The Hartree–Fock weight in dichlorocarbene, from energy moments

Dichlorocarbene, CCl₂, lies in the yz plane, with z pointing from C along the bisector of its two equal bonds. It has C–Cl = 1.74 Å and ∠ClCCl = 109°. Ĥ is the Coulomb Hamiltonian of 10 electrons (30 more are frozen) in 9 orbitals: 8a₁² 2b₁² 2a₂² 7b₂² 9a₁² of Hartree–Fock (RHF) in cc-pVDZ, and the span of their 4 most occupied MP2 natural virtuals. Its rounded integrals define a finite-basis problem, not the continuum one. Energies are in mEh, with totals counted from E(RHF) = −956.763 Eh. The Fock levels are 8a₁ −580 (74% on Cl), 2b₁ −552 (85% on Cl), 2a₂ −485 (100% on Cl), 7b₂ −470 (100% on Cl), 9a₁ −406 (54% on C), 3b₁ 109 (82% on C), 10a₁ 372, 8b₂ 382 and 11a₁ 846. Percentages are uncertified weights of orbitals on sets of like atoms and, below, of vectors in excitations i → a of the RHF determinant (only the largest are listed).

ψ is the lowest of 1380 ¹A₁ states (in C₂v), with energy E₀. Bound w = |⟨Φ|ψ⟩|², for the RHF determinant Φ, from its Lanczos coefficients a_k (diagonal) and b_k, which encode its energy moments, and a sharp floor under the second level. Bounds are rounded outwards. Widths are taken from the printed bounds; other table entries, intermediate steps and diagnostics use unrounded values.

As exceptions, (V/D)², the share of the variance and the share of the slack come from the printed numbers.

The second ¹A₁ level (70% 2b₁ → 3b₁), rounded down, is β = 331. A verified Cholesky factorization of Ĥ − β plus a rank-one term proves that only ψ lies below it (this step needs the whole matrix, and is not timed below). So w is Φ's whole weight below 331. These are the heaviest excitations in ψ, each with the norm V and mean energy D of its part of ĤΦ, and the first-order weight (V/D)² (all uncertified):
excitation | coupling V | energy D | (V/D)² | weight in ψ
2b₁ 9a₁ → 3b₁ 10a₁ | 63 | 943 | 0.0045 | 0.0047
2a₂ 9a₁ → 3b₁ 8b₂ | 53 | 883 | 0.0036 | 0.0040
9a₁² → 3b₁² | 26 | 405 | 0.0041 | 0.0033
2b₁² → 3b₁² | 58 | 898 | 0.0042 | 0.0030
2b₁ → 3b₁ | 0 | – | 0 | 0.0028

Their V² make up 23% of the variance, b₁² = 214.61². With a₁ = 0, Cantelli's inequality gives w ≥ 331²/(331² + 214.61²) ≈ 0.704. Next, a₂ = 1431.76, so the Ritz values are 715.88 ∓ √(715.88² + 214.61²) = −31.48 and 1463.24. As E₀ is below the first, averaging (Ĥ − 1463.24)² in Φ gives w ≤ (214.61² + 1463.24²)/1494.72² ≈ 0.979 (Gauss). For the other side, the pivots of the Lanczos matrix minus β start from d₁ = −331, with d₂ = 1431.76 − 331 + 214.61²/331 = 1239.9. Closing the chain with a* = β + b₂²/d₂ = 331 + 572.98²/1239.9 = 595.8 makes β an eigenvalue, with the levels −47.5, 331 and 1744.1 (Gauss–Radau) and the lowest eigenvector (1, −0.2215, 0.1973). No spectrum with these moments has less weight below β (Chebyshev–Markov–Stieltjes), so w ≥ 1/(1 + 0.2215² + 0.1973²) ≈ 0.919.

Repeating this for 10 steps (7 ms to find a_k and b_k), the lowest levels also enclose E₀ (Lehmann, Ritz). The last column uses the uncertified w = 0.96156:
k | a_k | b_k | d_k | a* | E₀ ≥ | E₀ ≤ | w ≥ | w ≤ | width/(1 − w)
1 | 0 | 215 | −331 | 192 | −139.2 | 0 | 0.704 | 1 | 7.7
2 | 1432 | 573 | 1240 | 596 | −47.6 | −31.4 | 0.919 | 0.979 | 1.6
3 | 1937 | 967 | 1341 | 1029 | −39.3 | −35.4 | 0.952 | 0.972 | 0.52
4 | 2255 | 1256 | 1227 | 1617 | −38.0 | −36.5 | 0.9589 | 0.9675 | 0.22
5 | 2607 | 1292 | 990 | 2019 | −37.73 | −37.19 | 0.9605 | 0.9645 | 0.10
6 | 3183 | 1499 | 1165 | 2260 | −37.65 | −37.45 | 0.9610 | 0.9628 | 0.047
7 | 3607 | 1444 | 1347 | 1879 | −37.614 | −37.547 | 0.96132 | 0.96199 | 0.017
8 | 3187 | 1252 | 1309 | 1530 | −37.600 | −37.578 | 0.96145 | 0.96170 | 0.0065
9 | 3118 | 1515 | 1588 | 1777 | −37.5942 | −37.5861 | 0.96151 | 0.96162 | 0.0029
10 | 3181 | 1342 | 1404 | 1613 | −37.5921 | −37.5892 | 0.961541 | 0.961581 | 0.0010

At k = 3, 48% of the slack is in the lower bound, whose spectrum puts 0.028 at 331. The true second level has 0.0069, and the heaviest excited levels have 0.0069 at 331 (70% 2b₁ → 3b₁), 0.0056 at 378 (92% 9a₁² → 3b₁²) and 0.0019 at 1075 (19% 8a₁ → 11a₁), uncertified. Lowering β to 147 or 36 would leave w ≥ 0.911 or 0.708. Knowing E₀ = −37.59 would give Eckart's w ≥ 331/368.59 ≈ 0.898, and Gordon's w ≤ 1/(1 + (37.59/214.61)²) ≈ 0.971, and then [0.9551, 0.9651] at k = 2, [0.9603, 0.9629] at k = 3 and [0.96118, 0.96193] at k = 4.